A donor in a parabolic well

The confinement has ω_z = 0.25. In effective atomic units and without spin, H = ½p² + 0.03125z² − 1/r. Enclose E, the lowest level with L_z = m = 2 and odd parity under z → −z, in the 3D continuum.

Bounds, including intermediate ones, are rounded outwards (lower ones down, upper ones up), and each ε up to which W ≥ 0 is proved is rounded down. Gaps and percentages come from the printed numbers.

Expanded, H = H₀ − 1/r with H₀ = ½p² + 0.03125z². Its spectrum in the sector starts at E₀ = 1.5·0.25 = 0.375.

Dropping the harmonic terms leaves the Coulomb level n = 4, so E ≥ −1/32. Giving 0.18p² to the attraction puts its level n = 4 at −0.03125/0.36. Then H₀ − 0.18p² starts at 0.375·√0.64 ≥ 0.30000. Together, E ≥ 0.21319. From above, the trial function r³ e^(−λr) with nℓ = 4f has ⟨H⟩ = 0.5λ² − 0.25λ + (15/64)/λ², and λ = 0.9 gives E ≤ 0.46936.

To prove E ≥ ε, show that H − ε has no negative eigenvalue. For a share t of the kinetic energy, write H − ε = [t(p² + λ²)/2 − 1/r] + W. The bracket is diagonal in the Sturmians, which are Coulomb functions with the common exponent λ and ⟨1/r⟩ = 1. Its entries are tλn − 1, with n = radial nodes + ℓ + 1, so only the first few are negative. If W ≥ 0, then W ≥ WP(PWP)⁻¹PW for any projector P (Aronszajn), and with P on a few Sturmians that leaves a finite matrix. For one function φ, with w = ⟨s, Wφ⟩ on each Sturmian s, the determinant changes sign, so that one negative eigenvalue is lifted, if ⟨φ, Wφ⟩ + Σw²/(tλn − 1) < 0. Sturmians left out of a table have w = 0.

Take t = 0.21, λ = 1 and ε = 0.228. Then H₀ − 0.105p² starts at 0.375·√0.79 ≥ 0.33330. That is at least ε + tλ²/2 = 0.333, so W ≥ 0. For the single Sturmian φ with nℓ = 4f,
  Wφ = [3.16/r − 0.728 + 0.03125z²]φ.
The table has each operator's element between s and φ at λ = 1. By scaling, w is their sum with the weights −0.728 and 0.03125, plus 3.16 for s = φ.
s (nℓ) | overlap | z² | w | tλn − 1 | w²/(tλn − 1)
4f | 4 | 30 | 1.186 | −0.16 | −8.791
5f | −√2 | −45√2/2 | 0.03518 | 0.05 | 0.02475
6f | 0 | 15 | 0.4688 | 0.26 | 0.8453
6h | 0 | 12√5 | 0.8385 | 0.26 | 2.704
7f | 0 | −√30/2 | −0.08558 | 0.47 | 0.01558
7h | 0 | −2√15 | −0.2421 | 0.47 | 0.1247
The last column and ⟨φ, Wφ⟩ = 1.186 add up to −3.9 < 0. That lifts the bracket's only negative entry, so E ≥ 0.228.

Now P takes all Sturmians with n ≤ N. The upper bound is Rayleigh–Ritz's in the same shells, with its own λ, and both are checked in interval arithmetic.
N | functions | λ | t | lower | upper | gap/binding | seconds, given λ
4 | 1 | 1 | 0.21 | 0.228 | 0.47 | 3.5 | 0.009
5 | 2 | 0.75 | 0.27 | 0.244 | 0.46 | 3.2 | 0.008
6 | 4 | 1 | 0.17 | 0.256 | 0.370 | 1.7 | 0.01
8 | 9 | 1 | 0.15 | 0.269 | 0.337 | 0.99 | 0.009
10 | 16 | 1.2 | 0.101 | 0.280 | 0.323 | 0.63 | 0.01
13 | 30 | 1 | 0.12 | 0.290 | 0.3142 | 0.35 | 0.01
17 | 56 | 1.2 | 0.082 | 0.2996 | 0.3088 | 0.13 | 0.01
23 | 110 | 1.2 | 0.076 | 0.3050 | 0.30697 | 0.029 | 0.03
31 | 210 | 1.5 | 0.052 | 0.30651 | 0.306677 | 0.0024 | 0.08
43 | 420 | 1.5 | 0.051 | 0.3066517 | 0.30665589 | 6.1e-5 | 0.3
54 | 676 | 2 | 0.031 | 0.30665543 | 0.30665556 | 1.9e-6 | 0.9
The binding energy obeys 0.06834444 ≤ E₀ − E ≤ 0.06834457, and relative gaps use its lower end. The earlier lower bounds fall short of the best upper one by 494% (free atom), 137% (shared kinetic energy) and 115% (one-function projection). For a host like InP (mass 0.08, permittivity 12.5) the energy unit is 13.9 meV, so this level lies about 0.950 meV below E₀.

Keeping only the lowest angular momenta, at N = 31 and the same λ, with t searched afresh:
max ℓ | its weight in ψ at N = 54 (uncertified) | lower | upper
3 | 0.4321 | 0.216 | 0.45
5 | 0.2924 | 0.249 | 0.364
7 | 0.1504 | 0.267 | 0.334
9 | 0.0700 | 0.278 | 0.321
11 | 0.0311 | 0.287 | 0.3141

At N = 31 and λ = 1.5, a small t leaves more Sturmians with tλn < 1, and a large t makes W ≥ 0 fail sooner:
t | 1/(tλ) | W ≥ 0 is proved up to ε = | lower
0.005 | 133 | 0.36843 | none found
0.01 | 66.7 | 0.36187 | none found
0.03 | 22.2 | 0.33558 | 0.3047
0.052 | 12.8 | 0.30661 | 0.30651
0.1 | 6.67 | 0.24325 | 0.2432

The best Ritz function's moments (uncertified), with the first trial's in brackets, are ⟨1/r⟩ ≈ 0.123 (0.225), ⟨x² + y²⟩ ≈ 91.5 (18.5) and ⟨z²⟩ ≈ 5.89 (9.26).

Other levels, bounded the same way:
sector | level | lower | upper | level − E ≥ | ≤
m = 0, even in z | 1 | −0.472891 | −0.472885 | −0.779547 | −0.779540
m = 0, odd in z | 1 | 0.090345 | 0.090362 | −0.216311 | −0.216293
m = 1, even in z | 1 | −0.046036 | −0.046034 | −0.352692 | −0.352689

Varying a factor on the confining frequencies:
factor | E₀ | binding at least | at most
0.3 | 0.1125 | 0.058679 | 0.058682
0.7 | 0.2625 | 0.065761 | 0.065762
1 | 0.375 | 0.068344 | 0.068345
1.4 | 0.525 | 0.070505 | 0.070549